Order of two Bloch levels at Γ in a rhombohedral lattice with space group R3̄m

A particle in the infinite continuum has H = −∇² + V, with

V = 0.1 C₁
C₁ = cos(x + z) + cos(y − z) + cos(x − y − z)

The coordinates are the phases bᵢ·r of the conventional cell's reciprocal basis, so ∇² = ∂x² + ∂x∂y + ∂y² + 0.25∂z², with energies in units of ħ²b₁²/2m. Reciprocal vectors G = (h, j, l) have integer entries with j + l − h divisible by 3, and |G|² = h² + hj + j² + 0.25l².

At Bloch vector k = (0, 0, 0), sector A is even under (x, y, z) → (−x, −y, −z), and odd under (−x + y, y, z). Sector B is even under (−x + y, y, z), and odd under (y, −x + y, −z). Bound their lowest levels, E_A and E_B, and Δ = E_B − E_A.

Bounds are rounded outwards (lower ones down, upper ones up). Percentages, and bounds on Δ for this V, come from the printed numbers.

Term by term, V ≥ v = −(0.1×3) = −0.3.

Sector A has symmetrized waves of kinetic energy 1.25, 2, 3, …, of which seven are needed.

function | kinetic energy t | mean square
f₁ = cos(x + z) − cos(x − y − z) | 1.25 | 1
f₂ = cos(x − 2z) − cos(x − y + 2z) | 2 | 1
f₃ = cos(x − 2y) − cos(x + y) | 3 | 1
f₄ = cos(2x − z) − cos(2x − 2y + z) | 4.25 | 1
f₅ = cos(2x + 2z) − cos(2x − 2y − 2z) | 5 | 1
f₆ = sin(2x − y) sin 3z | 5.25 | 1/4
f₇ = cos(x − 2y + 3z) − cos(x + y − 3z) | 5.25 | 1

C₁f₁ = −(1/2) f₂ − (1/2) f₃ + (1/2) f₅
Vf₁ = −0.05 f₂ − 0.05 f₃ + 0.05 f₅
C₁f₂ = −(1/2) f₁ + (1/2) f₄ + f₆ − (1/2) f₇
Vf₂ = −0.05 f₁ + 0.05 f₄ + 0.1 f₆ − 0.05 f₇

So f₁ has energy θ = 1.25, and squared couplings (after normalization) w₂ = 0.05² = 0.0025, w₃ = 0.05² = 0.0025 and w₅ = 0.05² = 0.0025. Orthogonal to f₁ and f₂, H ≥ t + v ≥ 3 − 0.3 = 2.7. So E = 1.2442 is a lower bound if the Schur complement of H − E on f₁ and f₂ is nonnegative. Each other function lowers that by at most the product of its couplings over t + v − E, which leaves [[a, b], [b, c]], with
a = 0.0058 − 0.0025/1.4558 − 0.0025/3.4558 ≥ 0.00335
c = 0.7558 − 0.0025/2.7058 − 0.005/3.7058 ≥ 0.75352
b = −0.05
As a > 0 and ac ≥ b², E_A ≥ 1.2442. From above, f₁ + u f₂ has energy (1.25 − 0.1 u + 2 u²)/(1 + u²), and u = 0.066 gives E_A ≤ 1.2467.

Sector B starts at t = 1.25, 2, 2.25, …, of which six are needed.

function | t | mean square
g₁ = sin(x + z) − sin(y − z) − sin(x − y − z) | 1.25 | 3/2
g₂ = sin(x − 2z) − sin(y + 2z) − sin(x − y + 2z) | 2 | 3/2
g₃ = sin 3z | 2.25 | 1/2
g₄ = sin(2x − z) − sin(2y + z) − sin(2x − 2y + z) | 4.25 | 3/2
g₅ = sin(2x + 2z) − sin(2y − 2z) − sin(2x − 2y − 2z) | 5 | 3/2
g₆ = [cos(2x − y) + cos(x − 2y) + cos(x + y)] sin 3z | 5.25 | 3/4

C₁g₁ = −g₂ + (1/2) g₅
Vg₁ = −0.1 g₂ + 0.05 g₅
C₁g₂ = −g₁ − (3/2) g₃ + (1/2) g₄ − g₆
Vg₂ = −0.1 g₁ − 0.15 g₃ + 0.05 g₄ − 0.1 g₆

Here θ = 1.25, and w₂ = 0.1² = 0.01 and w₅ = 0.05² = 0.0025. Keeping g₁ and g₂, with E = 1.2359 below 2.25 − 0.3:
a = 0.0141 − 0.0025/3.4641 ≥ 0.01337
c = 0.7641 − 0.0075/0.7141 − 0.0025/2.7141 − 0.005/3.7141 ≥ 0.75132
b = −0.1
As a > 0 and ac ≥ b², E_B ≥ 1.2359. From above, g₁ + u g₂ has energy (1.25 − 0.2 u + 2 u²)/(1 + u²), and u = 0.13 gives E_B ≤ 1.2369.

So far −0.0108 ≤ Δ ≤ −0.0073, which already puts B lower. Now let P project on a sector's n functions of least kinetic energy, listed above or not. Ritz's upper bound ignores the rest. Schur's lower bound keeps the couplings to them, but lowers V to −0.3 among them. Aronszajn's lowers W = V + 0.3 ≥ 0 to WP(PWP)⁻¹PW, and also bounds the second level, which Temple's inequality needs.

sector | n | Ritz (upper) | Schur | Aronszajn | Temple | (upper − best lower)/splitting | time
A | 1 | 1.2500 | 1.2421 | 1.2423 | 1.2338 | 90% | 3 ms
A | 3 | 1.24527 | 1.24453 | 1.24453 | 1.24193 | 8.7% | 3 ms
A | 9 | 1.2445927 | 1.2445914 | 1.2445914 | 1.2445830 | 0.015% | 4 ms
A | 22 | 1.24459152 | 1.24459147 | 1.24459147 | 1.24459093 | 0.00059% | 4 ms
B | 1 | 1.250 | 1.228 | 1.229 | 1.225 | 247% | 4 ms
B | 3 | 1.23677 | 1.23602 | 1.23602 | 1.23330 | 8.8% | 3 ms
B | 7 | 1.23607617 | 1.23607594 | 1.23607594 | 1.23607422 | 0.0027% | 4 ms
B | 17 | 1.23607596 | 1.23607595 | 1.23607595 | 1.23607595 | 0.00012% | 4 ms

Hence −0.00851557 ≤ Δ ≤ −0.00851551, and B is lower. Among all the levels at this k (uncertified), E_A is shared by bands 6 and 7 and E_B is band 2.

First-order perturbation theory gives Δ = 0, missing the splitting. Second order gives 1.25 − 0.0025/0.75 − 0.0025/1.75 − 0.0025/3.75 ≈ 1.244571 for A, which is provably too low, by about 0.24% of |Δ|. For B it gives 1.25 − 0.01/0.75 − 0.0025/3.75 ≈ 1.236000, which is provably too low, by about 0.89% of |Δ|.

With λV in place of V, the two unrounded second-order sums predict Δ ≈ −0.008571 λ².

λ | predicted | certified Δ
−1 | −0.00857 | [−0.00852, −0.00851]
0.25 | −0.000536 | [−0.000536, −0.000535]
0.5 | −0.00214 | [−0.00214, −0.00213]
1 | −0.00857 | [−0.00852, −0.00851]
2 | −0.0343 | [−0.0334, −0.0333]
4 | −0.137 | [−0.124, −0.123]